Is there a gap in a dipole-conserving chain of thin-torus type?

Each site of an infinite chain has the states |0⟩, |1⟩, and H = Σhᵢ, where hᵢ acts on 4 consecutive sites as P₁ + P₂, with orthogonal projectors on
P₁: |0110⟩ − |1001⟩
P₂: the span of |0101⟩, |0111⟩, |1010⟩, |1011⟩, |1101⟩, |1110⟩, |1111⟩
Bound Δ, the infimum of the positive spectrum over all finite defects and domain walls between zero-energy states.

All bounds are rounded outwards (lower ones down, upper ones up). The percentage width comes from the printed bounds, as does the percentage after “at least”, which is rounded down.

The moves conserve the count N(1). Up to period 3, the repeating pattern on which no term acts is 0.

Upper bounds. H maps a finite defect in such patterns only to other shapes and positions of it, and any positive level among these is at least Δ. A search of hundreds of defects for low levels gave these examples:
- …000 100011 000…, …000 1001001 000… and …000 110001 000… form a closed class, which stays in place. On it 2H = [[1,−1,0], [−1,2,−1], [0,−1,1]]. Here there is 1 zero mode, and the next level is 1/2.
- …000 11000011 000…, …000 100100011 000…, …000 110001001 000…, …000 1001001001 000… and …000 1000110001 000… form a closed class, which stays in place. On it 2H = [[2,−1,−1,0,0], [−1,2,0,−1,0], [−1,0,2,−1,0], [0,−1,−1,3,−1], [0,0,0,−1,1]]. Here there is 1 zero mode, and the next level is at most 0.4150, a root of 4x³ − 16x² + 18x − 5.
- …000 11000100011 000… belongs to a closed class of 8 shapes, which stays in place. Here there is 1 zero mode, and the next level is at most 0.3766, a root of 8x³ − 28x² + 28x − 7.

On 5 sites, h₁+h₂ splits the strings on which it acts into connected classes:
00101 (and 3 more with this spectrum): 1
00110 01001 (and 1 more with this spectrum): [[1,−1], [−1,1]]/2, eigenvalues 0, 1
01010 (and 10 more with this spectrum): 2
01101 10011 (and 1 more with this spectrum): [[3,−1], [−1,1]]/2, characteristic polynomial 2x² − 4x + 1, eigenvalues (2 − √2)/2, (2 + √2)/2

On 7 sites, h₁+h₂+h₃+h₄ has these lowest classes:
0000101 (and 7 more with this spectrum): 1
0000110 0001001 (and 3 more with this spectrum): [[1,−1], [−1,1]]/2, eigenvalues 0, 1
0001101 0010011 (and 1 more with this spectrum): [[3,−1], [−1,1]]/2, characteristic polynomial 2x² − 4x + 1, eigenvalues (2 − √2)/2, (2 + √2)/2
0010110 0011001 0100101 (and 1 more with this spectrum): [[5,−1,0], [−1,2,−1], [0,−1,3]]/2, characteristic polynomial 4x³ − 20x² + 29x − 11, eigenvalues 0.593, 1.74, 2.67
0011010 0100110 0101001 (and 1 more with this spectrum): [[5,−1,0], [−1,2,−1], [0,−1,5]]/2, characteristic polynomial (2x − 5)(2x² − 7x + 4), eigenvalues (7 − √17)/4, 5/2, (7 + √17)/4
0101101 0110011 1001011 (and 1 more with this spectrum): [[7,−1,0], [−1,2,−1], [0,−1,5]]/2, characteristic polynomial 4x³ − 28x² + 57x − 29, eigenvalues 0.765, 2.63, 3.61
0110001 1000110 1001001: [[1,0,−1], [0,1,−1], [−1,−1,2]]/2, eigenvalues 0, 1/2, 3/2
0110101 1001101 1010011 (and 1 more with this spectrum): [[7,−1,0], [−1,4,−1], [0,−1,3]]/2, characteristic polynomial 4x³ − 28x² + 59x − 37, eigenvalues 1.16, 2.18, 3.66

Lower bounds. Let εₘ be the least nonzero level of m consecutive terms with open ends. Terms more than 3 apart commute, so their products are ≥ 0, and ‖h‖ ≤ 1. Squaring the block and adding its translates, as Knabe did, then gives Δ ≥ (mεₘ − 3²)/(m − 3), which no length below makes positive. More flexibly, a semidefinite program makes Σᵢⱼhᵢhⱼ/(m − |i − j|) − γΣhᵢ/m + Y⊗1 − 1⊗Y ≥ 0 on the block, where Y acts on the excited states of m − 1 terms, within each class of strings that they connect. Over all translates Y cancels and only distant products are missing, so H² ≥ γH and Δ ≥ γ.
m | largest matrix | εₘ ≥ | in the class of | unknowns in Y | γ | seconds
4 | 3 | 0.2928 | 0001101 | 58 | none | 0.07
5 | 6 | 0.1339 | 01100011 | 138 | none | 0.1
6 | 6 | 0.1339 | 001100011 | 327 | none | 0.2
7 | 10 | 0.1339 | 0001100011 | 760 | 0.261 | 4
8 | 10 | 0.1339 | 00001100011 | 1756 | 0.261 | 11
9 | 20 | 0.1339 | 000001100011 | 4051 | 0.261 | 39

What mattered at m = 8. Each version of that inequality is limited by a worst block state (uncertified), whose products at distance 0, 1, … add up to about the best γ, in units of its energy. With Y = 0 it has 13, 25, ≈0, 12, 12, ≈0, 25, 13% of its energy on successive terms (averaged over degenerate states), whereas Y forces equal shares.
version | % of its energy in the leading parts of h | products by distance | γ
Y = 0 | P₁: 75, P₂: 25 | 1.000, −0.574, ≈0, −0.563, ≈0, ≈0, ≈0, ≈0 | none
no products beyond distance 3 | P₁: 100 | 1.000, ≈0, ≈0, −1.000 | none
full | P₁: 100 | 1.000, ≈0, ≈0, −0.771, ≈0, ≈0, 0.032, ≈0 | 0.261

So 0.261 ≤ Δ ≤ 0.3766, a width of 31% of the upper bound. The level ε₉ ≤ 0.1340, with 17, 25, ≈0, ≈0, 17, ≈0, ≈0, 25, 17% (100% in all before rounding) of its energy on successive terms (averaged over its degenerate states), lies at least 48% below Δ: the ends put it inside the bulk gap.